Anharmonic zero-point energy of FCO

In dimensionless normal coordinates q ∈ ℝ³, without rotational and Coriolis terms, model FCO by H = Σωᵢ(pᵢ² + qᵢ²)/2 + V₃ + V₄ + 0.15Σqᵢ⁶, with pᵢ = −i∂ᵢ. In cm⁻¹, ω₁ = 1918 (C–O stretch), ω₂ = 1035 (C–F stretch) and ω₃ = 631 (bend), and

V₃ = −116q₁³ − 31q₁²q₂ − 16q₁²q₃ + 92q₁q₂² − 30q₁q₂q₃ + 39q₁q₃² − 70q₂³ − 63q₂²q₃ − 26q₂q₃² − 11q₃³,
V₄ = 8.7q₁⁴ − 3.6q₁²q₂² + 18q₁²q₂q₃ − 13q₁²q₃² − 9.7q₁q₂³ + 6.3q₂⁴ + 9.8q₂³q₃ + 2.4q₂²q₃² + 0.46q₃⁴.

These are the leading terms, rounded, of a fit to B3LYP/def2-TZVPP gradients, and the sextic wall is added by hand. Bound the lowest eigenvalue E. All claims are about this model, not about experiment.

Bounds, including any figure marked "at least", are rounded outwards (lower ones down, upper ones up), and the threshold for t is rounded up. Widths and percentages come from the printed numbers.

The wall is needed. Without it, the potential along q = t(1, 0, 1) is 1274.5t² − 104t³ − 3.84t⁴, negative beyond t = 9.16, so a wave packet moved out there has arbitrarily low energy.

The harmonic ground state has energy 1792, plus ¾(8.7 + 6.3 + 0.46) + ¼(−3.6 − 13 + 2.4) = 8.045 from V₄ and 0.84375 from the wall. So E ≤ 1800.88875. At second order, V₃'s mean slopes lower this by 108.5²/3836 + 133.5²/2070 + 56²/1262 = 14.16, and its three-quantum states by 4.17 (1.75 from q₁³). The result, 1782.56, is no bound.

For polynomials Wᵢ(q), ‖(∂ᵢ + Wᵢ)ψ‖² ≥ 0 says that pᵢ² ≥ ∂ᵢWᵢ − Wᵢ². So E ≥ L if the potential plus Σωᵢ(∂ᵢWᵢ − Wᵢ²)/2 − L is a sum of squares. A semidefinite program finds W and a Gram matrix of size 20, which are then made exact and checked. The slack is the distance from L to the best upper bound, 1783.09, relative to the 17.8 by which the harmonic state lies above that.

terms in Wᵢ | coefficients | L | slack | time
linear | 12 | 1353.2 | 2420% | 100 ms
linear, and qᵢ², qᵢ³ | 18 | 1667.5 | 649% | 100 ms
any quadratic (without qᵢ³) | 30 | 1610.9 | 967% | 100 ms
cubic in qᵢ and one other mode | 48 | 1773.4 | 54% | 100 ms
any cubic | 60 | 1782.0 | 6.1% | 200 ms

Ritz's method gives E ≤ 1787.04 with up to 2 quanta (10 states), 1783.11 with up to 4 quanta (35 states) and 1783.09 with up to 6 quanta (84 states). Up to 14 quanta change none of these digits.

The last certificate's largest terms are

W₁ ≈ 0.998q₁ − 0.06q₁² − 0.043 + 0.022q₂² − 0.012q₁q₂
W₂ ≈ q₂ − 0.084 − 0.066q₂² + 0.047q₁q₂ − 0.046q₂q₃
W₃ ≈ 0.995q₃ − 0.066 + 0.025q₁q₃ − 0.022q₂² − 0.019q₂q₃

To first order, −116q₁³ calls for 3·(−116)/5754 = −0.060 as the coefficient of q₁² in W₁; the optimum has −0.060. The dual program is a relaxation: it minimizes the energy over moments of q that obey just these inequalities. The next table gives the fall in L when one Wᵢ alone is kept linear, and uncertified moments for linear W / cubic W / the best Ritz state.

mode | loss | ⟨q⟩ | ⟨q²⟩ | ⟨q⁴⟩
1 (1918) | 160 | −0.003 / 0.057 / 0.056 | 0.619 / 0.509 / 0.509 | 16.11 / 0.75 / 0.79
2 (1035) | 77 | 0.024 / 0.129 / 0.127 | 0.696 / 0.528 / 0.526 | 17.92 / 0.76 / 0.85
3 (631) | 10 | 0.091 / 0.089 / 0.088 | 0.789 / 0.516 / 0.515 | 19.94 / 0.80 / 0.80

Of the first row's slack, the second row (one-mode terms) removes 73%, and the fourth (those and pairs of modes) 98%. For this model of FCO, 1782.0 ≤ E ≤ 1783.09, a width of 0.061% of E. The harmonic value 1792 is too high by at least 8.9, and the second-order one is not excluded. With the wall raised from 0.15, the same methods give [1783.4, 1785.0] (width 1.6) at 0.45 and [1787.3, 1791.4] (width 4.1) at 1.5.

Gaps and ratios use the printed bounds unless stated. Intermediate decimals and uncertified values are each rounded from full precision, but the second-order result uses the printed terms. The final lower bound is the row 'any cubic', and needs its whole certificate, not just the terms printed.